Borromean windows of AAABC and its parts, in exponential wells

Particles move in the three-dimensional continuum at zero total momentum, with H = Σkᵢpᵢ² + gΣxᵢⱼ v(rᵢⱼ), p = −i∇ and v(r) = −exp(−r). Here k = ħ²/2m is 1 for A, 1/2 for B and 1 for C, and x is 1.3 for AA, 1 for AB, 1.1 for AC and 0 for BC. Like particles are bosons. For AAA, AAB, AAC, ABC, AAAB, AAAC, AABC and AAABC, numbered as written, bound the critical g above which H has negative spectrum. Which can be bound while none of their parts is?

Bounds are rounded outwards (lower ones down, upper ones up), which can only narrow a proved window. The table's ratios come from the printed bounds, and are also rounded outwards.

Counting nodes at zero energy shows that p² + gv first binds at g₀ ∈ [1.4457, 1.4458]. So a pair binds at g₀(kᵢ + kⱼ)/x, which is in [2.224, 2.225] for AA, [2.168, 2.169] for AB and [2.628, 2.629] for AC.
If the kinetic energy T is at least Σaᵢⱼpᵢⱼ², with each pᵢⱼ conjugate to rᵢⱼ, then H ≥ 0 for g ≤ g₀ min(a/x). The naive shares (kᵢ + kⱼ)/(number of bodies − 1) drop each pair's overall motion, and Hall and Post's (kᵢ + kⱼ)(mᵢ + mⱼ)/Σm do not. Better still, take a simplex with squared edges Dᵢⱼ, put (Dⱼₗ − Dᵢₗ)/2Dᵢⱼ of each spectator's pₗ into pᵢⱼ, match T whenever pᵢ = −pⱼ and the rest vanish, and tune D until a is nearly proportional to x. Shares and their equations are exact rationals, used unrounded, and decimals of a/x are rounded down. In the other direction, a trial state has negative energy above g = ⟨T⟩/⟨−Σxv⟩.

AAA. For AA, the naive a/x = 10/13 gives 1.112, and Hall and Post's 40/39 gives 1.482. A Gaussian with ⟨r²⟩ ≈ 15.1 has ⟨T⟩ ≤ 0.5974 and ⟨Σxv⟩ ≤ −0.2665, so its energy is negative from g = 2.242.

AAB. For AA and AB, the naive a/x = (10/13, 3/4) gives 1.084, and Hall and Post's (10/13, 9/8) gives 1.112. Edges D₁₂ = 20 and D₁₃ = 17 give p₁₂ = (p₁ − p₂)/2 and p₁₃ = (p₁ − p₃)/2 − (3/34)p₂. Matching needs
a₁₂ + (200/289) a₁₃ = 2
(1/4) a₁₂ + (338/289) a₁₃ = 3/2
so T = (47/36) p₁₂² + (289/288) (p₁₃² + p₂₃²). Now a/x ≥ (1.004, 1.003), and nothing binds up to 1.450. A Gaussian with ⟨r²⟩ ≈ (16.6, 14.3) has ⟨T⟩ ≤ 0.4933 and ⟨Σxv⟩ ≤ −0.2247, so its energy is negative from g = 2.196.

AAC. For AA and AC, the naive a/x = (10/13, 10/11) gives 1.112, and Hall and Post's (40/39, 40/33) gives 1.482. Edges D₁₂ = 10 and D₁₃ = 11 give p₁₂ = (p₁ − p₂)/2 and p₁₃ = (p₁ − p₃)/2 + (1/22)p₂. Matching needs
a₁₂ + (50/121) a₁₃ = 2
(1/4) a₁₂ + (157/121) a₁₃ = 2
so T = (428/289) p₁₂² + (363/289) (p₁₃² + p₂₃²). Now a/x ≥ (1.139, 1.141), and nothing binds up to 1.646. A Gaussian with ⟨r²⟩ ≈ (14.3, 15.6) has ⟨T⟩ ≤ 0.5958 and ⟨Σxv⟩ ≤ −0.2389, so its energy is negative from g = 2.494.

ABC. For AB and AC, the naive a/x = (3/4, 10/11) gives 1.084, and Hall and Post's (9/8, 10/11) gives 1.314. Edges D₁₂ = 29, D₁₃ = 99 and D₂₃ = 98 give p₁₂ = (p₁ − p₂)/2 − (1/58)p₃, p₁₃ = (p₁ − p₃)/2 + (23/66)p₂ and p₂₃ = (p₂ − p₃)/2 + (5/14)p₁. Matching needs
a₁₂ + 0.0230 a₁₃ + (1/49) a₂₃ ≈ 1.5
0.2675 a₁₂ + a₁₃ + (36/49) a₂₃ ≈ 2
0.2331 a₁₂ + 0.7199 a₁₃ + a₂₃ ≈ 1.5
so T ≈ 1.463 p₁₂² + 1.607 p₁₃² + 0.002058 p₂₃². Now a/x ≥ (1.463, 1.460), and nothing binds up to 2.110. A Gaussian with ⟨r²⟩ ≈ (12.2, 21.7, 23.7) has ⟨T⟩ ≤ 0.4413 and ⟨Σxv⟩ ≤ −0.1354, so its energy is negative from g = 3.260.

AAAB. For AA and AB, the naive a/x = (20/39, 1/2) gives 0.722, and Hall and Post's (8/13, 9/10) gives 0.889. Edges D₁₂ = 13 and D₁₄ = 11 give p₁₂ = (p₁ − p₂)/2 and p₁₄ = (p₁ − p₄)/2 − (1/11)(p₂ + p₃). Matching needs
(3/2) a₁₂ + (169/242) a₁₄ = 2
(1/2) a₁₂ + (323/242) a₁₄ = 3/2
so T = (157/160) (p₁₂² + p₁₃² + p₂₃²) + (121/160) (p₁₄² + p₂₄² + p₃₄²). Now a/x ≥ (0.7548, 0.7562), and nothing binds up to 1.091. A Gaussian with ⟨r²⟩ ≈ (16.2, 13.9) has ⟨T⟩ ≤ 0.7761 and ⟨Σxv⟩ ≤ −0.4696, so its energy is negative from g = 1.653.

AAAC. For AA and AC, the naive a/x = (20/39, 20/33) gives 0.741, and Hall and Post's (10/13, 10/11) gives 1.112. Edges D₁₂ = 10 and D₁₄ = 11 give p₁₂ = (p₁ − p₂)/2 and p₁₄ = (p₁ − p₄)/2 + (1/22)(p₂ + p₃). Matching needs
(3/2) a₁₂ + (50/121) a₁₄ = 2
(1/2) a₁₂ + (193/121) a₁₄ = 2
so T = (572/529) (p₁₂² + p₁₃² + p₂₃²) + (484/529) (p₁₄² + p₂₄² + p₃₄²). Now a/x ≥ (0.8317, 0.8317), and nothing binds up to 1.202. A Gaussian with ⟨r²⟩ ≈ (14.5, 15.8) has ⟨T⟩ ≤ 0.8936 and ⟨Σxv⟩ ≤ −0.4914, so its energy is negative from g = 1.819.

AABC. For AA, AB and AC, the naive a/x = (20/39, 1/2, 20/33) gives 0.722, and Hall and Post's (8/13, 9/10, 8/11) gives 0.889. Edges D₁₂ = 52, D₁₃ = 47, D₁₄ = 78 and D₃₄ = 79 give p₁₂ = (p₁ − p₂)/2, p₁₃ = (p₁ − p₃)/2 − (5/94)p₂ + (1/94)p₄, p₁₄ = (p₁ − p₄)/2 + (1/6)p₂ + (8/39)p₃ and p₃₄ = (p₃ − p₄)/2 + (31/158)(p₁ + p₂). Matching needs
a₁₂ + 0.6120 a₁₃ + (2/9) a₁₄ ≈ 2
(1/4) a₁₂ + 1.1996 a₁₃ + 0.0884 a₁₄ + 0.0923 a₃₄ ≈ 1.5
(1/4) a₁₂ + 0.2435 a₁₃ + (13/9) a₁₄ + 0.4847 a₃₄ ≈ 2
0.5215 a₁₃ + 0.9944 a₁₄ + a₃₄ ≈ 1.5
so T ≈ 1.209 p₁₂² + 0.9229 (p₁₃² + p₂₃²) + 1.017 (p₁₄² + p₂₄²) + 0.007009 p₃₄². Now a/x ≥ (0.9300, 0.9228, 0.9249), and nothing binds up to 1.334. A Gaussian with ⟨r²⟩ ≈ (14.1, 13.1, 19.1, 20.0) has ⟨T⟩ ≤ 0.7494 and ⟨Σxv⟩ ≤ −0.3685, so its energy is negative from g = 2.034.

AAABC. For AA, AB and AC, the naive a/x = (5/13, 3/8, 5/11) gives 0.542, and Hall and Post's (20/39, 3/4, 20/33) gives 0.741. Edges D₁₂ = 56, D₁₄ = 50, D₁₅ = 75 and D₄₅ = 74 give p₁₂ = (p₁ − p₂)/2, p₁₄ = (p₁ − p₄)/2 − (3/50)(p₂ + p₃) − (1/100)p₅, p₁₅ = (p₁ − p₅)/2 + (19/150)(p₂ + p₃) + (4/25)p₄ and p₄₅ = (p₄ − p₅)/2 + (25/148)(p₁ + p₂ + p₃). Matching needs
(3/2) a₁₂ + 0.6272 a₁₄ + 0.2788 a₁₅ ≈ 2
(1/2) a₁₂ + 1.3872 a₁₄ + 0.1178 a₁₅ + 0.1096 a₄₅ ≈ 1.5
(1/2) a₁₂ + 0.2651 a₁₄ + 1.7854 a₁₅ + 0.4475 a₄₅ ≈ 2
0.7203 a₁₄ + 1.3068 a₁₅ + a₄₅ = 1.5
so T ≈ 0.9026 (p₁₂² + p₁₃² + p₂₃²) + 0.6908 (p₁₄² + p₂₄² + p₃₄²) + 0.7638 (p₁₅² + p₂₅² + p₃₅²) + 0.004327 p₄₅². Now a/x ≥ (0.6942, 0.6907, 0.6943), and nothing binds up to 0.998. A Gaussian with ⟨r²⟩ ≈ (14.6, 13.3, 18.5, 18.6) has ⟨T⟩ ≤ 1.047 and ⟨Σxv⟩ ≤ −0.6888, so its energy is negative from g = 1.521.

Sums of correlated Gaussians (their number and time in brackets) give upper bounds. A cluster also has negative spectrum once any part of it does, which gives the better upper bound 2.169 for ABC (from AB). The last column is the critical g relative to the g at which one of the cluster's pairs first binds, so it is at most 1.
cluster | critical g ≥ | ≤, small basis | ≤, large basis | ratio
AAA | 1.482 | 1.782 (8, 0.3 s) | 1.779 (32, 4.3 s) | [0.666, 0.800]
AAB | 1.450 | 1.755 (8, 0.2 s) | 1.742 (32, 1.3 s) | [0.668, 0.804]
AAC | 1.646 | 1.993 (8, 0.2 s) | 1.974 (32, 1.8 s) | [0.739, 0.888]
ABC | 2.110 | 2.188 (8, 0.2 s) | 2.174 (32, 0.8 s) | [0.972, 1.000]
AAAB | 1.091 | 1.410 (6, 0.2 s) | 1.398 (28, 8.1 s) | [0.502, 0.645]
AAAC | 1.202 | 1.552 (6, 0.4 s) | 1.536 (28, 7.7 s) | [0.540, 0.691]
AABC | 1.334 | 1.697 (10, 0.4 s) | 1.675 (48, 8.3 s) | [0.615, 0.773]
AAABC | 0.998 | 1.334 (6, 0.6 s) | 1.315 (28, 15 s) | [0.460, 0.607]
AAA is bound with no bound part for 1.779 < g ≤ 2.224. AAB is bound with no bound part for 1.742 < g ≤ 2.168. AAC is bound with no bound part for 1.974 < g ≤ 2.224. For ABC no window below the pair's 2.168 is proved. AAAB is bound with no bound part for 1.398 < g ≤ 1.450. AAAC has negative spectrum before any pair does, but AAA is only excluded up to 1.482, so which of them binds first is undecided. AABC has negative spectrum before any pair does, but AAB is only excluded up to 1.450, so which of them binds first is undecided. AAABC has negative spectrum before any pair does, but AAAB is only excluded up to 1.091, so which of them binds first is undecided.